Bosons with three-body repulsion on the strained honeycomb lattice at filling 1/2

Each site of the infinite strained honeycomb lattice (zigzag chains, joined by vertical bonds) holds any number of bosons, n = b†b. A site has 2 zigzag bonds and 1 vertical bond.
H = −Σ_zigzag K_ij − 2 Σ_vertical K_ij + Σ u_i, with K_ij = b_i†b_j + h.c. and u = (10/3)n(n − 1)(n − 2).
Bound e, the lowest energy per site at mean density ⟨n⟩ = 1/2.

Bounds and percentage ranges are rounded outwards (lower ends down, upper ends up). Gaps and other percentages come from the printed numbers.

Anderson's bound writes H as a sum of overlapping cluster Hamiltonians h, each at least its lowest level. A chemical potential handles the density: replacing u by v = u + 4n shifts e by 2. Each h conserves N = Σ n, so small N can be diagonalized (levels at or near the minimum are rounded down, to certified floors). For the tail of large N, h is bounded by a sum of one-site floors, since ±K_ij ≤ n_i + n_j.
A zigzag bond has h = −K₁₂ + ¼(v₁ + v₂). On |1, 1⟩, |2, 0⟩ (symmetrized) it is [2, −2; −2, 2]. For N = 0…2 the lowest levels are 0, −0.0001, −0.0001. For whole n the floor is (5/6)n³ − 2.5n² + (5/3)n ≥ 0 on each end, so h ≥ 0 for all N.
A vertical bond has 2 times the h of a zigzag bond.
So e ≥ −2 − 0.0001 + 1/2 × (−0.0002) ≥ −2.001.

Trial states bound e from above. The best Gutzwiller product of one-site states that was found has probabilities P(0), P(1), … ≈ 0.581, 0.339, 0.078, 0.002, <0.001, … with |⟨b⟩| = 0.69. From its unrounded amplitudes, on-site energy 0.036 and hopping −1.927 give e ≤ −1.891. Products of clusters of 2 sites, holding all the vertical bonds, give −1.905. Those of 4 sites, holding 1/4 of the zigzag bonds and all the vertical bonds, give −1.908.

In the table, a cluster's bonds first have equal weights within a class, each with its share of its ends. Then each u, n and bond gets its own weight. The chemical potential is optimized for every entry. Sectors up to the listed N are certified one by one, on symmetric states, which hold the lowest level by Perron–Frobenius. A star is all the bonds at one site. A double star is a bond and every bond that touches it. A ball of radius 2 has the sites within two steps of one, and their bonds. An asterisk means that the tail's floor is reached, so a higher N could do better. Gaps from the reweighted bounds to −1.908 are relative to T = 1.94, the size of the hopping energy in the cluster product.
clusters | sites | N ≤ | states in the largest sector | e ≥ (equal) | e ≥ (reweighted) | gap | seconds
bonds | 2, 2 | 24 | 13 | −2.001 | −2.001 | 4.8% | 0.1
stars | 4 | 9 | 125 | −2.001 | −2.001 | 4.8% | 0.2
double stars | 6, 6 | 12 | 3108 | −1.971 | −1.969 | 3.1% | 2
hexagons | 6 | 12 | 1596 | −1.972 | −1.972 | 3.3% | 0.5
balls of radius 2 | 10 | 12 | 94226 | −2.001* | −2.001* | 4.8% | 24

Once averaged over the lattice's symmetries, a state has the same ⟨n⟩, ⟨u⟩ and ⟨K⟩ throughout each class, and reweighting exploits that. The optimum of the equally weighted double stars has these uncertified averages:
part | averages | its best share of the class's u or K
α: 2 sites of degree 3 | ⟨n⟩ = 0.50, ⟨u⟩ = 0.009 | 0.35
β: 2 sites of degree 1 | ⟨n⟩ = 0.51, ⟨u⟩ = 0.006 | 0.11
γ: 2 sites of degree 1 | ⟨n⟩ = 0.49, ⟨u⟩ = 0.007 | 0.05
1 zigzag bond α–α | ⟨K⟩ = 0.97 | 0.30
2 vertical bonds α–β | ⟨K⟩ = 1.01 | 0.53
2 zigzag bonds α–γ | ⟨K⟩ = 0.98 | 0.20
δ: 2 sites of degree 3 | ⟨n⟩ = 0.50, ⟨u⟩ = 0.011 | 0.36
ε: 4 sites of degree 1 | ⟨n⟩ = 0.50, ⟨u⟩ = 0.010 | 0.13
4 zigzag bonds δ–ε | ⟨K⟩ = 0.98 | 0.50
1 vertical bond δ–δ | ⟨K⟩ = 0.98 | 0.47
After reweighting, ⟨u⟩ = 0.010 on sites, ⟨K⟩ = 0.99 on zigzag bonds and ⟨K⟩ = 0.99 on vertical bonds. Leaving the weights of n, of u or of the bonds unoptimized gives −1.971, −1.970 or −1.971. With all weights free, also making equivalent sites agree on every P(n) up to n = 4 adds nothing visible. Thus −1.969 ≤ e ≤ −1.908, and the Gutzwiller bound is too high by 0.87% to 4.1% of T.

With the hopping scaled by s, using reweighted double stars:
s | e ≥ | Gutzwiller e ≤ | its largest |⟨b⟩|
1/4 | −0.490 | −0.463 | 0.68
1/2 | −0.982 | −0.935 | 0.69
3/4 | −1.475 | −1.411 | 0.69
5/4 | −2.465 | −2.374 | 0.70
3/2 | −2.960 | −2.860 | 0.70
2 | −3.954 | −3.836 | 0.70
As e is concave in s, the true hopping energy at s = 1 is at least (−3.954 + 1.908)/1 = −2.046 and at most (−1.908 + 0.49)/0.75 < −1.890.